Gap of an XYZ ferromagnet at its factorizing field on the star lattice 3.12.12

Spins ½ sit on the star lattice 3.12.12 (each site has 2 triangle bonds and 1 linking bond). H sums a term h over the bonds: P + Q on triangle bonds and 2P + 2Q on linking bonds, where P projects on |↑↑⟩ − 3|↓↓⟩ and Q on the singlet. Bound the least nonzero level Δ in the limit of large tori.

All bounds are rounded outwards (lower ones down, upper ones up). The percentage width comes from the printed bounds.

In Pauli matrices, h = 1/2 − (2/5)XX′ − (1/10)YY′ − (1/5)(Z + Z′) on triangle bonds and h = 1 − (4/5)XX′ − (1/5)YY′ − (2/5)(Z + Z′) on linking bonds. The two uniform products of |↑⟩ ± (√3/3)|↓⟩ have zero energy, and overlap by 1/2 per site. This H also governs the second moments of a random circuit of Haar gates on sites of dimension 2.

Upper bounds. Call one ground state's spin 0 and the orthogonal spin 1. Then h on triangle bonds gives 01 the energy 4/5 and 11 the energy 2/5, with amplitude −1/5 for 01 ↔ 10 and −√3/5 for 01 ↔ 11; h on linking bonds gives 01 the energy 8/5 and 11 the energy 4/5, with amplitude −2/5 for 01 ↔ 10 and −2√3/5 for 01 ↔ 11. Waves of a few flips become orthogonal to both ground states on large tori. One flip spread evenly over all sites costs 2 × 3/5 + 1 × 6/5 = 12/5. The normalized uniform waves of one flip, two on triangle bonds and two on linking bonds have the matrix [[12/5,−2√3/5,−2√6/5], [−2√3/5,24/5,0], [−2√6/5,0,4]], whose lowest level gives Δ ≤ 1.81. Bloch waves of all configurations within 1, 2, 3, 4, 5 moves of one flip (15, 41, 125, 389, 1281 per cell, 0.3 s) give 1.81, 1.67, 1.62, 1.59, 1.58, and 56.6% of the best one's weight is on single flips.

Lower bounds come from H² ≥ γH. In H², products of disjoint bonds are ≥ 0, and adjacent ones obey {h,h′} ≥ −c(h + h′), with c set by the worse parity sector of three spins:
linking then triangle, on ↑↑↑, ↓↓↑, ↓↑↓, ↑↓↓: h + h′ = [[3,−6,0,−3], [−6,23,−5,0], [0,−5,15,−10], [−3,0,−10,19]]/10, {h,h′} = [[1,−9,15,−9], [−9,45,−35,17], [15,−35,25,−35], [−9,17,−35,45]]/25, c = 2√2/5 ≤ 0.566
triangle then triangle, on ↑↑↑, ↓↓↑, ↓↑↓, ↑↓↓: h + h′ = [[2,−3,0,−3], [−3,14,−5,0], [0,−5,10,−5], [−3,0,−5,14]]/10, {h,h′} = [[1,−9,15,−9], [−9,45,−35,17], [15,−35,25,−35], [−9,17,−35,45]]/50, c = 2/5
Also h² = h on triangle bonds and h² = 2h on linking bonds. So the weakest bonds, the triangle ones, are left with γ = 1 − 2 × 2/5 − 2 × 0.566 ≈ −0.93, which proves nothing.

Knabe's argument squares the star of bonds at each site, which counts each adjacent pair once and each h² twice. The star of 3 has gap ≥ 0.627 (a root of 625x⁴ − 5000x³ + 13475x² − 13900x + 4556). Then the weakest bonds, the linking ones, are left with γ = 0.627 + 0.627 − 2 ≈ −0.75, which proves nothing.
The triangles of bonds have gap 6/5. Square each instead, correct the count of h², and pay c for the adjacent pairs left over. Then the weakest bonds, the linking ones, are left with γ = 2 − 4 × 0.566 ≈ −0.26, which proves nothing.

A semidefinite program instead splits H² − γH, sharing out its nearby products and each P and Q among clusters so that every cluster's operator is ≥ 0:
clusters added | shapes so far | unknown weights | Δ ≥ | seconds
three connected sites | 2 | 6 | 0.0415 | 0.02
a site with its neighbours and all their mutual bonds | 3 | 16 | 0.378 | 0.03
all connected sets of 4 | 5 | 28 | 0.378 | 0.07
all connected sets of 5 | 8 | 69 | 0.463 | 0.1
Without the products of disjoint bonds, the last row would give 0.363.

So 0.463 ≤ Δ ≤ 1.58, a width of 71% of the upper bound.